A donor in a prolate valley and a magnetic field

The masses along x, y and z are 1, 1 and 10. In effective atomic units H = ½(p_x + A_x)² + ½(p_y + A_y)² + 0.05p_z² − 1/r, with A = 0.025(−y, x, 0) for a field B = 0.05. Enclose E, the lowest level with L_z = m = −1 and odd parity under z → −z, in the 3D continuum.

Bounds are rounded outwards (lower ones down, upper ones up). Gaps and percentages come from the printed numbers.

Without the attraction the spectrum starts at E₀ = 0.025, the lowest Landau level.

Lowering every inverse mass to 0.1 and dropping the harmonic term leaves a Coulomb level with n = 3, so E ≥ −1/(2·0.1·3²) − 0.025 ≥ −0.5806. The kinetic energy contains 0.05(p_x² + p_y² + p_z²) and 0.45(p_x² + p_y²). Each can take part of the charge, as a Coulomb problem in 3 and 2 dimensions with n ≥ 3 and 3/2. Shares in the ratio 0.9 : 2.025 give E ≥ −1/5.85 − 0.025 ≥ −0.1960. From above, the trial function r² e^(−λr) with nℓ = 3d has ⟨H⟩ = (43/140)λ² − (1/3)λ − 0.025 + 0.0025/λ², and λ = 0.58 gives E ≤ −0.1075.

To prove E ≥ ε, show that H − ε has no negative eigenvalue. For a share t of the kinetic energy, write H − ε = [t(p² + λ²)/2 − 1/r] + W. The bracket is diagonal in the Sturmians, which are Coulomb functions with the common exponent λ and ⟨1/r⟩ = 1. Its entries are tλn − 1, with n = radial nodes + ℓ + 1, so only the first few are negative. W is a sum of squares ‖Xψ‖². Projecting each Xψ on a few Sturmians can only lower it, and leaves a finite matrix (Bazley–Fox).

Take t = 0.1, λ = 2.3 and ε = −0.2446, so that W = 0.45|p_x − ip_y − 0.025i(x − iy)|² + 0.00003125(x² + y²) + 0.0001 in this sector, where |X|² means X†X. Drop the last term, which is positive. Let c₁ to c₈ be ψ's coefficients on (nℓ) = 3d, 4d, 5d, 5g, 6d, 6g, 7d, 7g. The bracket is nonnegative on all others, and on these it gives
  −0.31c₁² − 0.08c₂² + 0.15c₃² + 0.15c₄² + 0.38c₅² + 0.38c₆² + 0.61c₇² + 0.61c₈².
Projected on n ≤ 5, the term in |p_x − ip_y − 0.025i(x − iy)|² adds
  1.667(c₁ + 0.3520c₂ − 0.2218c₃ + 0.5527c₄ − 0.1154c₅ + 0.1767c₆ + 0.001569c₇ − 0.001939c₈)²
  + 1.557(c₂ + 0.04040c₃ − 0.01526c₄ − 0.3592c₅ + 0.5504c₆ + 0.004777c₇ − 0.005904c₈)².
The term in x² + y² adds
  6.164e-5(c₁ − 1.225c₂ + 0.6547c₃ − 0.6682c₄ − 0.1336c₅ + 0.2113c₆)²
  + 9.246e-5(c₂ − 1.604c₃ + (5√21/63)c₄ + 0.9820c₅ − 0.7476c₆ − 0.2182c₇ + 0.2697c₈)²
  + 4.007e-5(c₃ − 1.460c₅ + 0.5653c₇)²
  + 4.637e-5(c₄ − 0.8514c₆ + 0.2282c₈)²
  + 9.335e-6(c₅ − 0.6667c₇)²
  + 2.988e-5(c₆ − 0.4264c₈)².
The sum has the diagonal 1.36, 1.68, 0.235, 0.660, 0.603, 0.904, 0.610, 0.610. Eliminating c₈ down to c₁ gives the pivots 0.610, 0.610, 0.904, 0.474, 0.631, 0.171, 0.494, 0.0089. With no negative pivots, E ≥ −0.2446.

Now every square is projected on n ≤ N + 1 and ℓ ≤ max ℓ + 1. The upper bound is Rayleigh–Ritz's on n ≤ N, with its own λ, and both are checked in interval arithmetic.
N | max ℓ | functions | λ | t | lower | upper | gap/binding | seconds, given λ
3 | 2 | 1 | 2.5 | 0.099 | −0.30 | −0.107 | 1.2 | 0.06
4 | 3 | 2 | 2.2 | 0.099 | −0.25 | −0.107 | 0.89 | 0.06
5 | 4 | 4 | 1.8 | 0.099 | −0.166 | −0.1262 | 0.25 | 0.06
7 | 6 | 9 | 1.5 | 0.099 | −0.1410 | −0.1323 | 0.054 | 0.06
9 | 8 | 16 | 1.5 | 0.099 | −0.13571 | −0.13423 | 0.0093 | 0.07
12 | 11 | 30 | 1.5 | 0.099 | −0.134992 | −0.13473 | 0.0016 | 0.06
16 | 15 | 56 | 2 | 0.078 | −0.1349045 | −0.1348903 | 8.9e-5 | 0.07
22 | 19 | 108 | 2 | 0.077 | −0.13489901 | −0.13489854 | 2.9e-6 | 0.09
30 | 23 | 198 | 2.5 | 0.05 | −0.134898874 | −0.134898855 | 1.2e-7 | 0.1
The binding energy obeys 0.159898855 ≤ E₀ − E ≤ 0.159898874, and relative gaps use its lower end. The earlier lower bounds fall short of the best upper one by 279% (heaviest mass), 38% (split charge) and 69% (the worked projection).

At N = 16 and ε = −0.1349045, W = 0.461|p_x − ip_y − 0.025i(x − iy)|² + 0.000024375(x² + y²) + 0.011p_z² + 0.0000045. Without the term in |p_x − ip_y − 0.025i(x − iy)|², the bound is −0.62; without x² + y², the bound is −0.13545; without p_z², the bound is −0.1421.

Keeping only the lowest angular momenta, at N = 16 and the same λ, with t searched afresh:
max ℓ | its weight in ψ at N = 30 (uncertified) | lower | upper
2 | 0.7047 | −0.48 | −0.107
4 | 0.2299 | −0.156 | −0.1263
6 | 0.0523 | −0.1377 | −0.1324
8 | 0.0105 | −0.13534 | −0.13428
10 | 0.0020 | −0.134978 | −0.13475

The best Ritz function's moments (uncertified), with the first trial's in brackets, are ⟨1/r⟩ ≈ 0.248 (0.193), ⟨x² + y²⟩ ≈ 22.2 (23.8), ⟨z²⟩ ≈ 4.14 (17.8), ⟨p_x² + p_y²⟩ ≈ 0.203 (0.192) and ⟨p_z²⟩ ≈ 0.583 (0.144).

Other levels, bounded the same way:
sector | level | lower | upper | level − E ≥ | ≤
m = 0, even in z | 1 | −0.92212 | −0.92209 | −0.78723 | −0.78719
m = 0, odd in z | 1 | −0.39455 | −0.39453 | −0.25966 | −0.25963
m = −1, even in z | 1 | −0.19413 | −0.19412 | −0.05924 | −0.05922

Varying B:
B | E₀ | binding at least | at most
0.015 | 0.0075 | 0.13161 | 0.13162
0.035 | 0.0175 | 0.14855 | 0.14856
0.05 | 0.025 | 0.15989 | 0.15990
0.07 | 0.035 | 0.17357 | 0.17358